The saturation field of a Heisenberg magnet on a trigonal bipyramid

Site i has spin sᵢ and spin vector Sᵢ (ħ = 1). When −BΣᵢ Sᵢᶻ is added, the fully polarized state is a ground state exactly when B ≥ B*. Enclose B* for
  (a) H = 2S₁·S₂ + 2S₁·S₃ + 3S₁·S₄ + 3S₁·S₅ + 2S₂·S₃ + 3S₂·S₄ + 3S₂·S₅ + 3S₃·S₄ + 3S₃·S₅, with all spins 3/2
  (b) H = 3S₁·S₂ + 3S₁·S₃ + 4S₁·S₄ + 4S₁·S₅ + 3S₂·S₃ + 4S₂·S₄ + 4S₂·S₅ + 4S₃·S₄ + 4S₃·S₅, with spin 1 on sites 1, 2 and 3; 3/2 on sites 4 and 5
  (c) H = S₁·S₂ + S₁·S₃ + 2S₁·S₄ + 2S₁·S₅ + S₂·S₃ + 2S₂·S₄ + 2S₂·S₅ + 2S₃·S₄ + 2S₃·S₅, with all spins 1/2
  (d) H = 3S₁·S₂ + 2S₁·S₃ + 3S₁·S₄ + 3S₁·S₅ + 3S₂·S₃ + S₂·S₄ + S₂·S₅ + 3S₃·S₄ + 3S₃·S₅, with all spins 1/2

(a) Put nᵢ = sᵢ − Sᵢᶻ ≥ 0 and let J be the couplings. Counted from the polarized state, the energy is Σ Jnᵢnⱼ + Σ (B − Σⱼ Jsⱼ)nᵢ plus the transverse exchange. With |A|² = A†A, that exchange is the cross part of W/2, where
  W = (3/2)|S₁⁺ + S₂⁺ + S₃⁺ + 2S₄⁺|² + (3/2)|S₁⁺ + S₂⁺ + S₃⁺ + 2S₅⁺|² + (1/2)|2S₁⁺ − S₂⁺ − S₃⁺|² + (3/2)|S₂⁺ − S₃⁺|².
The rest of W is Σ κᵢSᵢ⁻Sᵢ⁺, and Sᵢ⁻Sᵢ⁺ = nᵢ(2sᵢ + 1 − nᵢ) ≤ 2sᵢnᵢ. Both W and Σ Jnᵢnⱼ are nonnegative and can be dropped. So no number of flips lowers the energy once B ≥ Σⱼ Jsⱼ + κᵢsᵢ at every site:
site | Σⱼ Jsⱼ | κᵢ | field
1 | 15 | 3/2 + 3/2 + 2 = 5 | 45/2
2 | 15 | 3/2 + 3/2 + 1/2 + 3/2 = 5 | 45/2
3 | 15 | 3/2 + 3/2 + 1/2 + 3/2 = 5 | 45/2
4 | 27/2 | 6 | 45/2
5 | 27/2 | 6 | 45/2
So B* ≤ 45/2.

One magnon, made by Σ uᵢSᵢ⁻, lowers the energy if B < Σ Jsᵢsⱼ(uᵢ − uⱼ)²/Σ sᵢuᵢ². With u = (−2, −2, −2, 3, 3),
  B* ≥ [(81/2)·5²]/[(9/2)·2² + 3·3²] = 45/2 = 22.5. The bounds meet, so B* = 45/2 = 22.5.

(b) Now
  W = 2|S₁⁺ + S₂⁺ + S₃⁺ + 2S₄⁺|² + 2|S₁⁺ + S₂⁺ + S₃⁺ + 2S₅⁺|² + (1/2)|2S₁⁺ − S₂⁺ − S₃⁺|² + (3/2)|S₂⁺ − S₃⁺|².
It is enough that B reach these fields:
site | Σⱼ Jsⱼ | κᵢ | field
1 | 18 | 2 + 2 + 2 = 6 | 24
2 | 18 | 2 + 2 + 1/2 + 3/2 = 6 | 24
3 | 18 | 2 + 2 + 1/2 + 3/2 = 6 | 24
4 | 12 | 8 | 24
5 | 12 | 8 | 24
So B* ≤ 24.

With u = (1, 1, 1, −1, −1),
  B* ≥ [36·2²]/[6·1²] = 24. The bounds meet, so B* = 24.

(c) Now
  W = |S₁⁺ + S₂⁺ + S₃⁺ + 2S₄⁺|² + (1/3)|3S₁⁺ + 2S₅⁺|² + (1/3)|3S₂⁺ + 2S₅⁺|² + (1/3)|3S₃⁺ + 2S₅⁺|².
It is enough that B reach these fields:
site | Σⱼ Jsⱼ | κᵢ | field
1 | 3 | 1 + 3 = 4 | 5
2 | 3 | 1 + 3 = 4 | 5
3 | 3 | 1 + 3 = 4 | 5
4 | 3 | 4 | 5
5 | 3 | 4/3 + 4/3 + 4/3 = 4 | 5
So B* ≤ 5.

With u = (−2, −2, −2, 3, 3),
  B* ≥ [3·5²]/[(3/2)·2² + 3²] = 5. The bounds meet, so B* = 5.

(d) Now
  W = (1/8)|3S₁⁺ + S₂⁺ + 3S₃⁺ + 8S₄⁺|² + (1/8)|3S₁⁺ + S₂⁺ + 3S₃⁺ + 8S₅⁺|² + (3/4)|S₁⁺ + 3S₂⁺ + S₃⁺|² + |S₁⁺ − S₃⁺|².
It is enough that B reach these fields:
site | Σⱼ Jsⱼ | κᵢ | field
1 | 11/2 | 9/8 + 9/8 + 3/4 + 1 = 4 | 15/2
2 | 4 | 1/8 + 1/8 + 27/4 = 7 | 15/2
3 | 11/2 | 9/8 + 9/8 + 3/4 + 1 = 4 | 15/2
4 | 7/2 | 8 | 15/2
5 | 7/2 | 8 | 15/2
So B* ≤ 15/2.

With u = (3, −2, 3, −2, −2),
  B* ≥ [(9/2)·5²]/[3² + (3/2)·2²] = 15/2 = 7.5. The bounds meet, so B* = 15/2 = 7.5.